Cutting a C₂₂H₁₆ hydrocarbon with four hexagons into fragments: lower bounds in the Hubbard model

The molecule is C₂₂H₁₆, with the SMILES C=Cc1cccc2c1c(C=C)cc1c3ccccc3ccc21. Its 22 carbons, numbered in that order, have one π orbital each, and the 25 bonds are 1–2–…–11, 12–13–…–22, 3–8, 7–22, 9–12, 13–22 and 14–19. The Hamiltonian is H = −Σ tᵢⱼhᵢⱼ + U Σ nᵢ↑nᵢ↓, where hᵢⱼ = Σσ (c†ᵢσ cⱼσ + h.c.) hops along a bond. The hopping tᵢⱼ is 1.1 on 1–2 and 10–11, 0.9 on 2–3 and 9–10, and 1 on the other bonds, with U = 6.

We bound E₀, the lowest energy of this finite lattice model with 22 π electrons, using interacting pieces of at most six atoms.

Bounds are rounded outwards (lower ones down, upper ones up, after a tiny safety margin that can shift even round values). Gaps and percentages come from the printed numbers.

From above, the best determinant found, which breaks spin symmetry with |n↑ − n↓| up to 0.93, gives −8.040 and a matrix-product state of bond dimension 300 gives E₀ ≤ −10.372, with a hopping energy of −19.2. For a lower bound, put xᵢ = nᵢ − 1 and qᵢ = xᵢ²/2. Since Σxᵢ = 0, the on-site terms equal 6Σqᵢ. If H is cut into pieces, E₀ is at least the sum of their lowest eigenvalues, each taken over all electron numbers N and spins S (Anderson's bound).

Start with the bonds. Each term is shared equally among those of the 25 pieces that contain it. Like pieces share a row.

piece | how many | N, S | energy ≥
−1.1h₁₂ + 6q₁ + 3q₂ | 2 | 2, 0 | −0.8969
−0.9h₂₃ + 3q₂ + 2q₃ | 2 | 2, 0 | −0.9415
−h₃₄ + 2q₃ + 3q₄ | 8 | 2, 0 | −1.1085
−h₃₈ + 2(q₃ + q₈) | 7 | 2, 0 | −1.2361
−h₄₅ + 3(q₄ + q₅) | 6 | 2, 0 | −1.0001

So E₀ ≥ −2×0.8969 − 2×0.9415 − 8×1.1085 − 7×1.2361 − 6×1.0001 = −27.1981. The pieces' ground states disagree: ⟨q₂⟩ is 0.071 in {1, 2} but 0.107 in {2, 3} (the trial state has 0.060). Moving a little of a term to the piece where it contributes the higher energy raises the sum.

The next table tunes the shares, then adds a free-electron piece that spans the whole graph (its minimum is −Σ|one-electron levels|), and then lets overlapping pieces trade terms Sᵢ·Sⱼ, xᵢxⱼ and longer hops that cancel in the sum. A piece that lies inside a larger one is dropped. A linking piece is a bond that those rings miss, with its neighbours if that makes at most six.

pieces | how many | atoms in each | equal | tuned | free piece | trades | gap/hopping energy | seconds
bonds | 25 | 2 | −27.20 | −26.91 | −22.22 | −22.22 | 62% | 4.9
stars (an atom and its neighbours) | 20 | 3–4 | −15.72 | −12.91 | −12.91 | −12.83 | 13% | 9.4
connected triples | 36 | 3 | −17.61 | −15.10 | −15.10 | −15.04 | 24% | 14
hexagons with linking pieces | 6 | 5–6 | −13.73 | −13.28 | −13.28 | −13.21 | 15% | 13
connected sets of four | 62 | 4 | −17.27 | −12.57 | −12.57 | −12.22 | 9.6% | 140
bonds with all their neighbours | 23 | 4–6 | −15.25 | −12.03 | −12.03 | −11.71 | 7.0% | 99

For the bonds with all their neighbours, the three steps remove 66%, 0% and 7% of the equal shares' gap. The stars end above the hexagons with linking pieces, although the latter have up to six atoms.

Here is a whole certificate on the hexagons with linking pieces, with the shares from the column “tuned” rounded. A piece's slack is its mean in the trial state less its bound.

piece | copies | N, S | energy ≥ | slack
−1.1h₁₂ − 0.9h₂₃ − 0.4h₃₄ − 0.7h₃₈ + 6(q₁ + q₂) + 4.9q₃ + 1.1q₈ | 1 | 5, 1/2 | −1.591 | 0.213
−0.6h₃₄ − 0.3h₃₈ − (h₄₅ + h₅₆ + h₆₇) − 0.4h₇₈ + 1.1q₃ + 6(q₄ + q₅ + q₆) + 2q₇ + 1.7q₈ | 1 | 6, 0 | −2.175 | 0.298
−0.6h₇₈ − (h₇,₂₂ + h₁₂,₁₃) − 0.4h₈₉ − 0.7h₉,₁₂ − 0.5h₁₃,₂₂ + 4q₇ + 2.4(q₈ + q₁₃) + 1.6q₉ + 6q₁₂ + 3.7q₂₂ | 1 | 6, 0 | −2.388 | 0.838
−0.6h₈₉ − 0.9h₉,₁₀ − 0.3h₉,₁₂ − 1.1h₁₀,₁₁ + 0.8q₈ + 4.4q₉ + 6(q₁₀ + q₁₁) | 1 | 5, 1/2 | −1.478 | 0.214
−(h₁₃,₁₄ + h₁₉,₂₀ + h₂₀,₂₁ + h₂₁,₂₂) − 0.5h₁₃,₂₂ − 0.6h₁₄,₁₉ + 3.6q₁₃ + 4.1q₁₄ + 3.3q₁₉ + 6(q₂₀ + q₂₁) + 2.3q₂₂ | 1 | 6, 0 | −2.861 | 0.942
−(h₁₄,₁₅ + h₁₅,₁₆ + h₁₆,₁₇ + h₁₇,₁₈ + h₁₈,₁₉) − 0.4h₁₄,₁₉ + 1.9q₁₄ + 6(q₁₅ + q₁₆ + q₁₇ + q₁₈) + 2.7q₁₉ | 1 | 6, 0 | −2.792 | 0.408

So E₀ ≥ −1.591 − 2.175 − 2.388 − 1.478 − 2.861 − 2.792 = −13.285. The slacks add up to 2.913, which is this certificate's gap, and 32% of that lies in the piece on {13, 14, 19, 20, 21, 22}. The best entry in the table of all the cuts gives −11.71 ≤ E₀ ≤ −10.372.